Ising model on the honeycomb lattice, with J₁, J₂, J₃, J₄ and h

The infinite honeycomb lattice consists of the integer points (x, y) with x − y not divisible by 3, with metric R² = x² + xy + y². Each site has a spin σ = ±1, and H = Σ J σᵢσⱼ − Σ h σᵢ, counting each pair once, with couplings labelled by symmetry class.

class | R² | example | pairs per site
1 | 1 | (1,0) to (0,1) | 3/2
2 | 3 | (2,0) to (0,1) | 3
3 | 4 | (−1,0) to (1,0) | 3/2
4 | 7 | (−2,0) to (0,1) | 3

Bound the ground-state energy per site, E₀, for (J₁, J₂, J₃, J₄, h) = (3, 1, −1, −1, 5), (2, 1, 1, 1, 18), (4, 3, 2, 1, 26), (5, 2, 1, −1, 2) and (4, 1, 1, −1, 1).

With spatial averages M = ⟨σ⟩ and C = ⟨σᵢσⱼ⟩, the energy per site is E = (3/2)J₁C₁ + 3J₂C₂ + (3/2)J₃C₃ + 3J₄C₄ − hM. An inequality that holds in every state of a small cluster can be averaged over all the cluster's symmetry images. That makes it a linear constraint on these moments in any configuration, periodic or not. Below, a, b, c, … are the values on a cluster's sites, in order, and brackets give the classes of their pairs. Each step adds a constraint that the last optimum violates, and minimizes E again. The steps were picked from a wider search, with the final certificate known.

For (3, 1, −1, −1, 5), E = −5M + (9/2)C₁ + 3C₂ − (3/2)C₃ − 3C₄. Term by term, E ≥ −17 at the moments (M, C₁, C₂, C₃, C₄) = (1, −1, −1, 1, 1).
On the pair a (1,0), b (0,1) [in class 1], L₁ = ⟨(1−a)(1−b)⟩ = 1 − 2M + C₁ ≥ 0. It was −2 at the last optimum; now linear programming gives E ≥ −12 at (0, −1, −1, 1, 1).
On the triangle a (1,0), b (3,1), c (0,2) [ac in class 2; ab, bc in 4], ⟨(a−b+c)²⟩ = 3 + 2C₂ − 4C₄ ≥ 1, as the sum is odd, so L₂ = 1 + C₂ − 2C₄ ≥ 0. It was −2; now E ≥ −9 at (0, −1, −1, 1, 0).
On (1,0), (2,0), (0,1) [ab, ac in 1; bc in 2], (a+b+c)² ≥ 1 gives L₃ = 1 + 2C₁ + C₂ ≥ 0. It was −2; now E ≥ −7 at (1/2, 0, −1, 1, 0).
On (−1,0), (1,0), (0,2) [bc in 2; ab in 3; ac in 4], (b+c−a)² ≥ 1 gives L₄ = 1 + C₂ − C₃ − C₄ ≥ 0. It was −1; now E ≥ −6 at (0, −1, 1, 1, 1).
On (−1,0), (1,0), (0,1) [bc in 1; ac in 2; ab in 3], (b+c−a)² ≥ 1 gives L₅ = 1 + C₁ − C₂ − C₃ ≥ 0. It was −2; now E ≥ −23/4 at (1/4, −1/2, 0, 1/2, 1/2).
On the centred triangle a (1,−1), b (1,0), c (2,0), d (0,1) [ab, bc, bd in 1; ac, ad, cd in 2], ⟨(a+b+c+d−1)²⟩ = 5 − 8M + 6C₁ + 6C₂ ≥ 1, so L₆ = 2 − 4M + 3C₁ + 3C₂ ≥ 0. It was −1/2; now E ≥ −16/3 at (1/3, −1/3, 1/9, 5/9, 5/9).
On a (1,−1), b (1,0), c (2,0), d (−1,1), e (0,2) [ab, bc in 1; ac, bd, be, de in 2; ad, ce in 3; ae, cd in 4], ⟨(a+b+c−d−e)²⟩ = 5 + 4C₁ − 4C₃ − 4C₄ ≥ 1, so L₇ = 1 + C₁ − C₃ − C₄ ≥ 0. It was −4/9; now E ≥ −19/4 at (1/2, 0, 0, 1/2, 1/2).
On the regular hexagon a (1,0), b (2,0), c (0,1), d (2,1), e (0,2), f (1,2) [ab, ac, bd, ce, df, ef in 1; ad, ae, bc, bf, cf, de in 2; af, be, cd in 3], ⟨(a+b+c+d+e+f−3)²⟩ = 15 − 36M + 12C₁ + 12C₂ + 6C₃ ≥ 1, so L₈ = 7 − 18M + 6C₁ + 6C₂ + 3C₃ ≥ 0. It was −1/2; now E ≥ −14/3 at (4/9, −1/27, −1/27, 13/27, 13/27).
The certificate is E + 14/3 = (1/2)L₂ + (1/2)L₆ + 2L₇ + (1/6)L₈, in which no term is negative. From above, a search of periodic cells suggests σ = −1 only where x − y ≡ 1, 5 mod 9 (6-site cell). Per cell 6 of 9, 8 of 18, 4 of 9 and 4 of 18 pairs are antiparallel, and the moments are (1/3, −1/3, 1/9, 1/9, 5/9), so E₀ = −14/3.
Relative to the ordering energy (a uniformly random configuration’s energy minus this one’s), 14/3, the gap went 264%, 157%, 93%, 50%, 29%, 23%, 14%, 1.8%, 0, and dropping one constraint reopens it to 13% (L₂), 9.5% (L₆), 14% (L₇) or 1.8% (L₈). The simpler choice of σ = −1 only where x + y ≡ 0 mod 2 (4-site cell) has moments (0, −1/3, −1/3, 1, −1/3), so the certificate's nonzero terms are L₂ = 4/3 and L₈ = 6, and it lies (1/2)·(4/3) + (1/6)·6 = 5/3 above the lower bound.

For (2, 1, 1, 1, 18), E = −18M + 3C₁ + 3C₂ + (3/2)C₃ + 3C₄. With L₁ to L₈, E ≥ −31/2 at (1, 1, 1/3, 1, −1).
On (−2,0), (0,1) [in class 4], L₉ = ⟨(1−a)(1−b)⟩ = 1 − 2M + C₄ ≥ 0. It was −2; now E ≥ −19/2 at (1, 1, 1, −1/3, 1).
On (−1,0), (1,0) [in class 3], L₁₀ = ⟨(1−a)(1−b)⟩ = 1 − 2M + C₃ ≥ 0. It was −4/3; now E ≥ −9 at (5/6, 2/3, 1/3, 2/3, 2/3).
On (2,0), (0,1) [in class 2], L₁₁ = ⟨(1−a)(1−b)⟩ = 1 − 2M + C₂ ≥ 0. It was −1/3; now E ≥ −17/2 at (2/3, 1/3, 1/3, 1/3, 1/3).
The certificate is E + 17/2 = (3/2)L₁ + (1/4)L₈ + 3L₉ + (3/4)L₁₀ + (3/2)L₁₁. Take σ = −1 only at (0,1), with periods (3,0), (0,3) (6-site √3×√3 cell). Per cell 3 of 9, 6 of 18, 3 of 9 and 6 of 18 pairs are antiparallel, which matches the optimum, so E₀ = −17/2.
Relative to the ordering energy, 17/2, the gap went 82%, 12%, 5.9%, 0, and dropping one constraint reopens it to 5.9% (L₁), 5.9% (L₈), 59% (L₉), 12% (L₁₀) or 5.9% (L₁₁). For general couplings the multipliers are (h − 6J₂ − 3J₃ − 6J₄)/2 on L₁, (3J₁ + 6J₂ + 3J₃ + 6J₄ − h)/12 on L₈, 3J₄ on L₉, (3J₃ + h − 3J₁ − 6J₂ − 6J₄)/4 on L₁₀ and (h − 3J₁ − 3J₃ − 6J₄)/2 on L₁₁. Varying h alone, the proof holds for 15 ≤ h ≤ 21. Below 15 the structure is beaten by σ = −1 only at (2,0), (0,1), with periods (3,0), (0,3) (6-site √3×√3 cell), with moments (1/3, −1/3, 1/3, −1/3, −1/3). Above 21 it is beaten by σ = +1 everywhere, with moments (1, 1, 1, 1, 1).

For (4, 3, 2, 1, 26), E = −26M + 6C₁ + 9C₂ + 3C₃ + 3C₄. With L₁ to L₁₁, E ≥ −13 at (0, 1/3, −1, −1, −1).
On (2,0), (0,1), (1,2) [all pairs in class 2], (a+b+c)² ≥ 1 gives L₁₂ = 1 + 3C₂ ≥ 0. It was −2; now E ≥ −35/3 at (1/3, 1/9, −1/3, 1/9, −1/3).
On the sites of L₇, ⟨(a+b+c+d+e−2)²⟩ = 9 − 20M + 4C₁ + 8C₂ + 4C₃ + 4C₄ ≥ 1, so L₁₃ = 2 − 5M + C₁ + 2C₂ + C₃ + C₄ ≥ 0. It was −4/9; now E ≥ −123/11 at (5/11, 1/33, −1/11, 17/33, −1/11).
On a (1,−1), b (1,0), c (2,0), d (−1,1), e (0,1), f (0,2) [ab, bc, be, de, ef in 1; ac, ae, bd, bf, ce, df in 2; ad, cf in 3; af, cd in 4], ⟨(a+b+c+d+e+f−3)²⟩ = 15 − 36M + 10C₁ + 12C₂ + 4C₃ + 4C₄ ≥ 1, so L₁₄ = 7 − 18M + 5C₁ + 6C₂ + 2C₃ + 2C₄ ≥ 0. It was −8/11; now E ≥ −137/13 at (7/13, 5/13, 1/13, 1/13, 1/13).
On a (0,−1), b (1,−1), c (−1,0), d (1,0), e (2,0), f (−1,1), g (0,1), k (0,2), add these lines, whose means follow the arrows:
  −2(a + c) − 4(b + d + e + f + g + k) → −28M
  bd + de + dg + fg + gk − ac → 4C₁
  af + bc + be + bg + df + dk + eg + fk → 8C₂
  ag + bf + cd + ek → 4C₃
  ae + bk + ck + ef → 4C₄
Over 2⁸ states the least sum is −12, so L₁₅ = 3 − 7M + C₁ + 2C₂ + C₃ + C₄ ≥ 0. It was −1/13; now E ≥ −21/2 at (1/2, 1/3, 0, 0, 1/6).
The certificate is E + 21/2 = L₁₁ + (1/2)L₁₃ + L₁₄ + (1/2)L₁₅. Take σ = −1 only where 7x − y ≡ 1, 2, 5, 22 mod 24 (16-site cell). Per cell 8 of 24, 24 of 48, 12 of 24 and 20 of 48 pairs are antiparallel, which matches the optimum, so E₀ = −21/2.
Relative to the ordering energy, 21/2, the gap went 24%, 11%, 6.5%, 0.37%, 0, and dropping one constraint reopens it to 3.3% (L₁₁), 1.6% (L₁₃), 6.5% (L₁₄) or 0.37% (L₁₅). For general couplings the multipliers are (3J₃ − 6J₄)/2 on L₁₀, 3J₂ − J₁ − 4J₄ on L₁₁, (6J₂ + 3J₃ + 3J₄ − h)/2 on L₁₃, (J₁ − 2J₄)/2 on L₁₄ and (7J₄ + h − 2J₁ − 6J₂ − 3J₃)/2 on L₁₅. Varying h alone, the proof holds for 25 ≤ h ≤ 27. Below 25 the structure is beaten by σ = −1 only where x ≡ 0 mod 3 (6-site √3×√3 cell), with moments (1/3, 1/9, −1/3, 1/9, 1/9). Above 27 it is beaten by σ = −1 only at (0,1), with periods (3,0), (0,3) (6-site √3×√3 cell), with moments (2/3, 1/3, 1/3, 1/3, 1/3).

For (5, 2, 1, −1, 2), E = −2M + (15/2)C₁ + 6C₂ + (3/2)C₃ − 3C₄. With L₁ to L₁₅, E ≥ −7 at (0, −1/3, −1/3, −1, 1/3).
On the sites of L₅, (a+b+c)² ≥ 1 gives L₁₆ = 1 + C₁ + C₂ + C₃ ≥ 0. It was −2/3; now E ≥ −19/3 at (1/6, −2/3, 1/3, −2/3, 2/3).
On a (1,0), b (2,0), c (0,1), d (2,1), e (0,2) [ab, ac, bd, ce in 1; ad, ae, bc, de in 2; be, cd in 3], ⟨(a+b+c+d+e)²⟩ = 5 + 8C₁ + 8C₂ + 4C₃ ≥ 1, so L₁₇ = 1 + 2C₁ + 2C₂ + C₃ ≥ 0. It was −1/3; now E ≥ −6 at (0, −1, 1, −1, 1).
On the sites of L₁₅, add:
  2(ab + ac + cf) + bd + de + fg + gk → 10C₁
  2(af + bc) − (bg + df + dk + eg) → 0, in class 2
  −2ek → −2C₃
  −2(ae + bk + ck + ef) → −8C₄
Over 2⁸ states the least sum is −8, so L₁₈ = 4 + 5C₁ − C₃ − 4C₄ ≥ 0. It was −4; now E ≥ −37/7 at (2/9, −3/7, 11/189, −7/27, 100/189).
On the sites of L₈, ⟨(a+b+c+d+e+f−1)²⟩ = 7 − 12M + 12C₁ + 12C₂ + 6C₃ ≥ 1, so L₁₉ = 1 − 2M + 2C₁ + 2C₂ + C₃ ≥ 0. It was −4/9; now E ≥ −36/7 at (0, −3/7, −1/7, 1/7, 3/7).
The certificate is E + 36/7 = (15/14)L₂ + (3/2)L₃ + (5/7)L₁₇ + (3/14)L₁₈ + L₁₉. Take σ = −1 only where 4x − y ≡ 1, 2, 8, 10, 13, 16, 20 mod 21 (14-site √7×√7 cell). Per cell 15 of 21, 24 of 42, 9 of 21 and 12 of 42 pairs are antiparallel, which matches the optimum, so E₀ = −36/7.
Relative to the ordering energy, 36/7, the gap went 36%, 23%, 17%, 2.8%, 0, and dropping one constraint reopens it to 9.8% (L₂), 6.9% (L₁₇), 17% (L₁₈) or 2.8% (L₁₉). Dropping just L₃ costs nothing. As C₁ = −3/7 − (2/7)L₂ + (1/7)L₁₇ + (1/7)L₁₈, any configuration within ε of E₀ has −3/7 − (4/15)ε ≤ C₁ ≤ −3/7 + (2/3)ε.

For (4, 1, 1, −1, 1), E = −M + 6C₁ + 3C₂ + (3/2)C₃ − 3C₄. With L₁ to L₁₉, E ≥ −69/14 at (0, −3/7, 3/7, −1, 5/7).
On the sites of L₄, (a+b−c)² ≥ 1 gives L₂₀ = 1 − C₂ + C₃ − C₄ ≥ 0. It was −8/7; now E ≥ −435/98 at (0, −3/7, 5/49, −17/49, 27/49).
On a (1,0), b (2,0), c (−1,1), d (0,2), e (1,2) [ab, de in 1; ac, ad, be, cd in 2; ae, bd in 3; bc, ce in 4], ⟨(a+b−c+d+e)²⟩ = 5 + 4C₁ + 4C₃ − 4C₄ ≥ 1, so L₂₁ = 1 + C₁ + C₃ − C₄ ≥ 0. It was −16/49; now E ≥ −297/70 at (0, −3/7, −1/35, −3/35, 17/35).
On the sites of L₁₅, add:
  2(ab + ac + cf) + bd + de + fg + gk → 10C₁
  3(af + bc) − (dk + eg) → 4C₂
  2bf + ag + cd − 2ek → 2C₃
  −2(ae + bk + ck + ef) → −8C₄
Over 2⁸ states the least sum is −8, so L₂₂ = 4 + 5C₁ + 2C₂ + C₃ − 4C₄ ≥ 0. It was −8/35; now E ≥ −25/6 at (0, −5/9, 1/9, −1/9, 1/3).
The certificate is E + 25/6 = (2/3)L₁₇ + (1/3)L₁₈ + (1/2)L₁₉ + (1/3)L₂₁ + (1/3)L₂₂. Take σ = −1 only at (0,−1), (2,0), (−1,1), (0,1), (1,2), (1,3), with periods (3,−3), (3,3) (12-site cell). Per cell 14 of 18, 16 of 36, 10 of 18 and 12 of 36 pairs are antiparallel, which matches the optimum, so E₀ = −25/6.
Relative to the ordering energy, 25/6, the gap went 18%, 6.5%, 1.8%, 0, and dropping one constraint reopens it to 4.0% (L₁₉), 2.5% (L₂₁) or 1.8% (L₂₂). Dropping just L₁₇ or L₁₈ costs nothing. As C₄ = 1/3 + (2/3)L₁₇ + (1/3)L₁₈ + (1/3)L₂₁ − (2/3)L₂₂, any configuration within ε of E₀ has 1/3 − 2ε ≤ C₄ ≤ 1/3 + ε.

The searches whose results were kept took 1 s.